Bounds on the magnetization curve of the mixed-spin (1/2, 1) Heisenberg antiferromagnet on a modulated star lattice, J = (1/2, 1, 3/4)

Spins 1/2 (A sites) and 1 (B sites) sit on an infinite star lattice with a periodic pattern of couplings. Its 2D cell has six sites (A1 to A3, B1 to B3), and B2(0,1) is B2 shifted by (0,1) cells. Each cell's nine bonds form three symmetry classes:
class 1, J₁ = 1/2: A1–A2, A1–A3, A2–A3 (making triangles)
class 2, J₂ = 1: B1–B2, B1–B3, B2–B3 (making triangles)
class 3, J₃ = 3/4: A1–B1, A2–B2(0,1), A3–B3(1,0) (making dimers)
H = Σ J Sᵢ·Sⱼ − h Σ Sᶻᵢ counts each bond once, with ħ = 1. Bound the ground-state energy per site e at every h ≥ 0, and the field h* at which all spins become polarized.

Decimal bounds and ranges are rounded outwards (lower ends down, upper ends up). Gaps and the trial energy's size come from the rounded bounds.

Let c₁, c₂, c₃ be the mean of ⟨S·S⟩ over each class, and m that of ⟨Sᶻ⟩, which by site letter is m = (1/2)m(A) + (1/2)m(B). Then e = (1/4)c₁ + (1/2)c₂ + (3/8)c₃ − hm. A piece with total spin T has Tᶻ ≤ T, so any rising line under its levels, plotted against T, is an operator inequality in Tᶻ. Averaged over the piece's symmetry copies, it holds for these means in any state. S₁, S₂, … are a piece's spins as listed, and a sum of spins shares its letter with its quantum number.

The bond A1–A2 has levels −3/4, 1/4 at T = 0, 1, so c₁ ≥ max[−3/4, 2m(A) − 3/4].
The bond B1–B2 has levels −2, −1, 1 at T = 0, 1, 2, so c₂ ≥ max[−2, 2m(B) − 2, 4m(B) − 3].
The bond A1–B1 has levels −1, 1/2 at T = 1/2, 3/2, so c₃ ≥ max[−1, (3/2)m(A) + (3/2)m(B) − 7/4].
(a) On the triangle {B1, B2, B3}, T = S₁+S₂+S₃ gives S₁·S₂ + S₁·S₃ + S₂·S₃ = (1/2)T(T+1) − 3. Its lowest level for each T is −3, −2, 0, 3 at T = 0, 1, 2, 3, and Tᶻ averages to 3m(B). So
  3c₂ ≥ max[−3, 3m(B) − 3, 6m(B) − 4, 9m(B) − 6].
(b) On the triangle {A1, A2, A3}, T = S₁+S₂+S₃ gives S₁·S₂ + S₁·S₃ + S₂·S₃ = (1/2)T(T+1) − 9/8. Its lowest level for each T is −3/4, 3/4 at T = 1/2, 3/2, and Tᶻ averages to 3m(A). So
  3c₁ ≥ max[−3/4, (9/2)m(A) − 3/2].
(c) On the tailed triangle {B1, A1, B2, B3}, K = S₃+S₄, L = S₂+K and T = S₁+L give 2S₁·L + 3S₃·S₄ = T(T+1) − L(L+1) + (3/2)K(K+1) − 8. Its lowest level for each T is −8, −5, 0, 8 at T = 1/2, 3/2, 5/2, 7/2, and Tᶻ averages to m(A) + 3m(B). So
  7c₂ + 2c₃ ≥ max[−8, 3m(A) + 9m(B) − 19/2, 5m(A) + 15m(B) − 25/2, 8m(A) + 24m(B) − 20].

Minimizing e under these, with c₁ ≤ 1/4, c₂ ≤ 1, c₃ ≤ 1/2, |m(A)| ≤ 1/2 and |m(B)| ≤ 1, gives a broken line:
h | optimal c₁, c₂, c₃ | optimal m(A), m(B) | e ≥
0 to 9/8 | −1/4, −6/7, −1 | 1/6, 1/9 | −97/112 − (5/36)h
9/8 to 111/56 | 1/4, −6/7, −1 | 1/2, 0 | −83/112 − (1/4)h
111/56 to 159/56 | 1/4, −4/7, −1/2 | 1/2, 1/3 | −23/56 − (5/12)h
159/56 to 33/8 | 1/4, 0, 0 | 1/2, 2/3 | 1/16 − (7/12)h
above 33/8 | 1/4, 1, 1/2 | 1/2, 1 | 3/4 − (3/4)h
As e is concave in h, and its slope is at least −3/4, only the corners need proof, each by a positive combination of the inequalities:
  h = 0: e = (13/56)c₃ + (1/4)c₁ + (1/14)(7c₂ + 2c₃) ≥ −13/56 − 1/16 − 4/7 = −97/112
  h = 9/8: e = (13/56)c₃ + (1/8)(2c₁ − 3m(A)) + (1/112)(7c₂ + 2c₃) + (1/16)(7c₂ + 2c₃ − 3m(A) − 9m(B)) ≥ −13/56 − 1/8 − 1/14 − 19/32 = −229/224
  h = 111/56: e = (3/28)(c₁ − 2m(A)) + (13/112)(2c₃ − 3m(A) − 3m(B)) + (1/14)(2c₁ − 3m(A)) + (1/14)(7c₂ + 2c₃ − 3m(A) − 9m(B)) ≥ −9/112 − 13/32 − 1/14 − 19/28 = −277/224
  h = 159/56: e = (3/14)(−m(A)) + (1/4)(c₁ − 2m(A)) + (13/112)(2c₃ − 3m(A) − 3m(B)) + (1/14)(7c₂ + 2c₃ − 5m(A) − 15m(B)) ≥ −3/28 − 3/16 − 13/32 − 25/28 = −51/32
  h = 33/8: e = (−m(A)) + (1/4)(c₁ − 2m(A)) + (3/16)(2c₃ − 3m(A) − 3m(B)) + (1/2)(c₂ − 3m(B)) ≥ −1/2 − 3/16 − 21/32 − 1 = −75/32

Trial states give upper bounds. In the cone state the spins have azimuth 0° at A1, 120° at A2, 240° at A3, 180° at B1, 300° at B2, 60° at B3 in every cell, and one polar angle θ. So e ≤ −(15/32) sin²θ + (3/4) cos²θ − (3/4)h cos θ, which is least at cos θ = (4/13)h, up to 1.
State 1 has each class-2 triangle at its lowest level with T = Tᶻ = 0, and the other spins up: c₁ = 1/4, c₂ = −1, c₃ = 0 and m = 1/4, so e ≤ −7/16 − (1/4)h.
State 2 has each class-2 triangle at its lowest level with T = Tᶻ = 1, shared equally by its sites, and the other spins up: c₁ = 1/4, c₂ = −2/3, c₃ = 1/6 and m = 5/12, so e ≤ −5/24 − (5/12)h.
State 3 has each class-2 triangle at its lowest level with T = Tᶻ = 2, shared equally by its sites, and the other spins up: c₁ = 1/4, c₂ = 0, c₃ = 1/3 and m = 7/12, so e ≤ 3/16 − (7/12)h.
State 4 has all spins up: c₁ = 1/4, c₂ = 1, c₃ = 1/2 and m = 3/4, so e ≤ 3/4 − (3/4)h.

The pieces are added one at a time below. Gaps are relative to 0.468, the size of the trial energy at h = 0. The last column is what the inequalities allow once e is at most the trial energy, before that is rounded.
h | e ≥ from bonds | with (a) | with (b) | with (c) | e ≤ | gap | m over its saturated value
0 | −1.563 | −1.063 | −0.938 | −0.867 | −0.468 (cone) | 85% | ≤ 0.52
1 | −1.563 | −1.063 | −1.063 | −1.005 | −0.687 (state 1) | 68% | ≤ 0.66
2 | −1.813 | −1.313 | −1.313 | −1.245 | −1.041 (state 2) | 44% | 0.11 to 0.82
3 | −2.063 | −1.709 | −1.709 | −1.688 | −1.562 (state 3) | 27% | 0.42 to 0.93
4 | −2.532 | −2.271 | −2.271 | −2.271 | −2.250 (state 4) | 4.5% | 0.75 to 1.00

Above h = 33/8 the lower bound equals the polarized state's energy, so h* ≤ 33/8. The cone is lower than that state up to h = 13/4. Small tilts εu, with u = 0, −1, 1, 0, 3, −3 on A1, A2, A3, B1, B2, B3, do better. As Σ(uᵢ − uⱼ)² is 6, 54 and 32 by class, they change a cell's energy by ε²/2 times hΣSᵢuᵢ² − ΣJSᵢSⱼ(uᵢ − uⱼ)² = 19h − 267/4, which is negative for h < 267/76. So 3.513 ≤ h* ≤ 4.125.